From DQG towards DQG+T1+T2, one inequality at a time: quintet MnP, (10e, 8o)

The bond length is set to 2.08 Å. H is the Coulomb Hamiltonian of 10 electrons in the 8 natural orbitals of a ⁵B₁ CASSCF/cc-pVDZ solution, with 15 inner orbitals (9 a₁, 3 b₁, 3 b₂) kept full. This finite model is defined by its integrals in double precision, and its lower bounds say nothing about the continuum.

Orbitals (C2v labels; main atomic weights):
1 (a₁): σ; P 3p 64%, Mn 4s 27%
2 (b₂): P 3pπ
3 (b₁): π; Mn 3d 57%, P 3p 42%
4 (b₂): Mn 3dπ
5 (a₁): Mn 3dσ
6 (a₂), 7 (a₁): Mn 3dδ
8 (b₁): π*; P 3p 54%, Mn 3d 43%

The determinant Φ with occupations |22211110⟩ and unpaired spins up lies at −1490.3647 hartree. E is H's lowest quintet eigenvalue, in millihartree (mEh) from there, and −E will be called the correlation energy. Starting from the DQG lower bound, how much does each short violated inequality of type T1 or T2 buy?

Energy bounds are rounded outwards (lower ones down, upper ones up). The gaps and percentages that follow come from the printed numbers.

⟨H⟩ is linear in the one- and two-electron density matrices (the moments), so its minimum under conditions that every state obeys is a lower bound, here certified in interval arithmetic. The minimizing moments are called the optimum. With annihilators a, occupations n = a†a and their total N, ⟨B†B⟩ ≥ 0 for any linear combination B of monomials aa (D), a†a† (Q) or a†a (G). For aaa (T1) or a†aa (T2), the three-electron terms cancel in ⟨B†B + BB†⟩ ≥ 0. With S_z = S = 2, the sum rules are ⟨X(N↑ − 7)⟩ = ⟨X(N↓ − 3)⟩ = ⟨XS₊⟩ = 0 for X = 1 or a†a.

Full CI (104 ⁵B₁ functions) gives a state Ψ with the leading weights |22211110⟩ 0.562, |22111111⟩ 0.269, |22011112⟩ 0.161, |21121111⟩ 0.0038, |12112111⟩ 0.0015, |21021112⟩ 0.00062 and occupations 1.998, 1.994, 1.402, 1.005, 1.002, 1.000, 1.000, 0.599. With such a weight, Φ may lie well above the Hartree–Fock determinant, which would make relative gaps look smaller. Ψ proves E ≤ −146.5579 and is numerically exact, so a lower bound's gap to that is its own slack. DQG gives E ≥ −148.502, a gap of 1.3% of the correlation energy, and DQG+T1+T2 gives E ≥ −146.6419 (0.057%, in 8.6 s). Each step below finds a few monomials that expose a violation in the last optimum, imposes the condition on all their combinations (a small block of its matrix), and minimizes again. Progress is given as a share of the way from DQG to DQG+T1+T2. Moments are uncertified, and those of the DQG optimum include the occupations 1.994, 1.956, 1.424, 1.010, 1.008, 1.002, 1.001, 0.606.

Step 1. The optimum violates T2 on orbitals 2 [P 3pπ], 3 [π] and 8 [π*]. Take B₁ = a†₂↓a₈↓a₈↑, B₂ = a†₂↓a₃↓a₃↑ and B₃ = a†₂↓a₈↓a₃↑ (braces are anticommutators).
rounded mean of | Ψ | DQG
{B₁†, B₁} = (1−n₂↓)n₈↑n₈↓ + n₂↓(1−n₈↑)(1−n₈↓) = n₂↓ − n₂↓n₈↑ − n₂↓n₈↓ + n₈↑n₈↓ | 0.5633 | 0.5583
{B₂†, B₂} = (1−n₂↓)n₃↑n₃↓ + n₂↓(1−n₃↑)(1−n₃↓) | 0.1620 | 0.1585
{B₃†, B₃} = (1−n₂↓)n₃↑n₈↓ + n₂↓(1−n₃↑)(1−n₈↓) | 0.0968 | 0.0943
{B₁†, B₂} = [(1−n₂↓) + n₂↓]a†₈↑a†₈↓a₃↓a₃↑ = a†₈↑a†₈↓a₃↓a₃↑ | −0.3001 | −0.2916
{B₁†, B₃} = [(1−n₂↓)n₈↓ − n₂↓(1−n₈↓)]a†₈↑a₃↑ = −(n₂↓ − n₈↓)a†₈↑a₃↑ | −0.2308 | −0.2251
{B₂†, B₃} = [(1−n₂↓)n₃↑ − n₂↓(1−n₃↑)]a†₃↓a₈↓ = −(n₂↓ − n₃↑)a†₃↓a₈↓ | 0.1225 | 0.1079
For B = B₁ + B₂ + B₃, the last column gives ⟨B†B + BB†⟩ = 0.5583 + 0.1585 + 0.0943 − 2×0.2916 − 2×0.2251 + 2×0.1079 = −0.0065, against 0.0053 in Ψ. Then E ≥ −148.446, up by 0.056, and 3.0% of the way.

Step 2. The optimum violates T1 on orbitals 4 [Mn 3dπ] and 7 [Mn 3dδ]. For B = a₇↓a₇↑a₄↓, {B†, B} = n₄↓n₇↑n₇↓ + (1−n₄↓)(1−n₇↑)(1−n₇↓) = 1 − n₄↓ − n₇↑ − n₇↓ + n₄↓n₇↑ + n₄↓n₇↓ + n₇↑n₇↓ has the mean 0.0001 in Ψ, but −0.0008 in that optimum. Then E ≥ −148.439, up by 0.007, and 3.4% of the way.

Step 3. The optimum violates T1 on orbitals 2 [P 3pπ] and 4 [Mn 3dπ]. For B = a₄↓a₄↑a₂↓, {B†, B} = n₂↓n₄↑n₄↓ + (1−n₂↓)(1−n₄↑)(1−n₄↓) = 1 − n₂↓ − n₄↑ − n₄↓ + n₂↓n₄↑ + n₂↓n₄↓ + n₄↑n₄↓ has the mean 0.0002 in Ψ, but −0.0007 in that optimum. Then E ≥ −148.435, up by 0.004, and 3.6% of the way.

Step 4. The optimum violates T2 on orbitals 2 [P 3pπ], 3 [π] and 8 [π*]. Take B₁ = a†₈↑a₃↓a₂↓, B₂ = a†₃↑a₈↓a₂↓ and B₃ = a†₃↑a₃↓a₂↓.
rounded mean of | Ψ | after step 3
{B₁†, B₁} = n₂↓n₃↓(1−n₈↑) + (1−n₂↓)(1−n₃↓)n₈↑ = n₈↑ + n₂↓n₃↓ − n₂↓n₈↑ − n₃↓n₈↑ | 0.5632 | 0.5569
{B₂†, B₂} = n₂↓(1−n₃↑)n₈↓ + (1−n₂↓)n₃↑(1−n₈↓) | 0.1619 | 0.1572
{B₃†, B₃} = n₂↓(1−n₃↑)n₃↓ + (1−n₂↓)n₃↑(1−n₃↓) | 0.0966 | 0.0949
{B₁†, B₂} = −[n₂↓ + (1−n₂↓)]a†₃↑a†₃↓a₈↓a₈↑ = −a†₃↑a†₃↓a₈↓a₈↑ | 0.3001 | 0.2907
{B₁†, B₃} = −[n₂↓n₃↓ − (1−n₂↓)(1−n₃↓)]a†₃↑a₈↑ = (1 − n₂↓ − n₃↓)a†₃↑a₈↑ | −0.2308 | −0.2228
{B₂†, B₃} = [n₂↓(1−n₃↑) − (1−n₂↓)n₃↑]a†₈↓a₃↓ = (n₂↓ − n₃↑)a†₈↓a₃↓ | −0.1225 | −0.1086
For B = 7B₁ − 8B₂ + 8B₃, the last column gives ⟨B†B + BB†⟩ = 49×0.5569 + 64×0.1572 + 64×0.0949 − 112×0.2907 − 112×0.2228 + 128×0.1086 = −0.1887, against 0.3600 in Ψ. Then E ≥ −148.421, up by 0.014, and 4.4% of the way.

Step 5. The optimum violates T1 on orbitals 4 [Mn 3dπ] and 6 [Mn 3dδ]. For B = a₆↓a₆↑a₄↓, {B†, B} = n₄↓n₆↑n₆↓ + (1−n₄↓)(1−n₆↑)(1−n₆↓) = 1 − n₄↓ − n₆↑ − n₆↓ + n₄↓n₆↑ + n₄↓n₆↓ + n₆↑n₆↓ has the mean 0.0001 in Ψ, but −0.0005 in that optimum. Then E ≥ −148.419, up by 0.002, and 4.5% of the way.

Step 6. The optimum violates T1 on orbitals 6 [Mn 3dδ] and 8 [π*]. For B = a₈↓a₆↓a₆↑, {B†, B} = n₆↑n₆↓n₈↓ + (1−n₆↑)(1−n₆↓)(1−n₈↓) = 1 − n₆↑ − n₆↓ − n₈↓ + n₆↑n₆↓ + n₆↑n₈↓ + n₆↓n₈↓ has the mean 0.0002 in Ψ, but −0.0005 in that optimum. Then E ≥ −148.417, up by 0.002, and 4.6% of the way.

Step 7. The optimum violates T1 on orbitals 3 [π], 6 [Mn 3dδ] and 8 [π*]. Take B₁ = a₆↓a₆↑a₃↓ and B₂ = a₈↓a₆↓a₆↑.
rounded mean of | Ψ | after step 6
{B₁†, B₁} = n₃↓n₆↑n₆↓ + (1−n₃↓)(1−n₆↑)(1−n₆↓) = 1 − n₃↓ − n₆↑ − n₆↓ + n₃↓n₆↑ + n₃↓n₆↓ + n₆↑n₆↓ | 0.0002 | 0.0010
{B₂†, B₂} = n₆↑n₆↓n₈↓ + (1−n₆↑)(1−n₆↓)(1−n₈↓) | 0.0002 | 0.0000
{B₁†, B₂} = [n₆↑n₆↓ − (1−n₆↑)(1−n₆↓)]a†₃↓a₈↓ = −(1 − n₆↑ − n₆↓)a†₃↓a₈↓ | −0.0001 | −0.0011
In the last column B₂ has a mean square of about zero, which by Cauchy–Schwarz leaves no room for such a cross term. For B = B₁ + B₂, ⟨B†B + BB†⟩ = 0.0010 + 0.0000 − 2×0.0011 = −0.0012, against 0.0002 in Ψ. Then E ≥ −148.407, up by 0.010, and 5.1% of the way.

Step 8. The optimum violates T2 on orbitals 1 [σ], 2 [P 3pπ], 3 [π], 5 [Mn 3dσ] and 8 [π*]. Take B₁ = a†₈↑a₃↓a₂↓, B₂ = a†₃↑a₈↓a₂↓, B₃ = a†₃↑a₃↓a₂↓ and B₄ = a†₅↑a₂↓a₁↓.
rounded mean of | Ψ | after step 7
{B₁†, B₁} = n₂↓n₃↓(1−n₈↑) + (1−n₂↓)(1−n₃↓)n₈↑ = n₈↑ + n₂↓n₃↓ − n₂↓n₈↑ − n₃↓n₈↑ | 0.5632 | 0.5566
{B₂†, B₂} = n₂↓(1−n₃↑)n₈↓ + (1−n₂↓)n₃↑(1−n₈↓) | 0.1619 | 0.1582
{B₃†, B₃} = n₂↓(1−n₃↑)n₃↓ + (1−n₂↓)n₃↑(1−n₃↓) | 0.0966 | 0.0961
{B₄†, B₄} = n₁↓n₂↓(1−n₅↑) + (1−n₁↓)(1−n₂↓)n₅↑ | 0.0185 | 0.0167
{B₁†, B₂} = −[n₂↓ + (1−n₂↓)]a†₃↑a†₃↓a₈↓a₈↑ = −a†₃↑a†₃↓a₈↓a₈↑ | 0.3001 | 0.2900
{B₁†, B₃} = −[n₂↓n₃↓ − (1−n₂↓)(1−n₃↓)]a†₃↑a₈↑ = (1 − n₂↓ − n₃↓)a†₃↑a₈↑ | −0.2308 | −0.2219
{B₁†, B₄} = [n₂↓ + (1−n₂↓)]a†₃↓a†₅↑a₈↑a₁↓ = a†₃↓a†₅↑a₈↑a₁↓ | 0.0017 | 0.0029
{B₂†, B₃} = [n₂↓(1−n₃↑) − (1−n₂↓)n₃↑]a†₈↓a₃↓ = (n₂↓ − n₃↑)a†₈↓a₃↓ | −0.1225 | −0.1082
{B₂†, B₄} = −[n₂↓ + (1−n₂↓)]a†₅↑a†₈↓a₃↑a₁↓ = −a†₅↑a†₈↓a₃↑a₁↓ | −0.0016 | −0.0012
{B₃†, B₄} = [n₂↓ + (1−n₂↓)]a†₃↓a†₅↑a₃↑a₁↓ = a†₃↓a†₅↑a₃↑a₁↓ | 0.0040 | 0.0060
For B = 4B₁ − 4B₂ + 5B₃ − 3B₄, the last column gives ⟨B†B + BB†⟩ = 16×0.5566 + 16×0.1582 + 25×0.0961 + 9×0.0167 − 32×0.2900 − 40×0.2219 − 24×0.0029 + 40×0.1082 − 24×0.0012 − 30×0.0060 = −0.1168, against 0.0487 in Ψ. Then E ≥ −148.362, up by 0.045, and 7.5% of the way.

Some later steps, taken in the same way:
step | type | the block's lowest eigenvalue | E ≥ | of the way | gap over −E
10 | T1 | −0.00039 | −148.350 | 8.2% | 1.2%
15 | T2 | −0.0012 | −148.319 | 9.8% | 1.2%
20 | T1 | −0.00066 | −148.292 | 11% | 1.2%
30 | T1 | −0.00013 | −148.263 | 13% | 1.2%
40 | T1 | −0.000074 | −148.246 | 14% | 1.2%

At step 10, withdrawing the block of step 1, 2, 3, 4, 5, 6, 7 or 8 would cost 0.010, 0.013, under 0.001, under 0.001, 0.007, under 0.001, 0.011 or 0.046 mEh. After step 40, the whole matrices still have an eigenvalue of −0.0032 in T1 and −0.0051 in T2.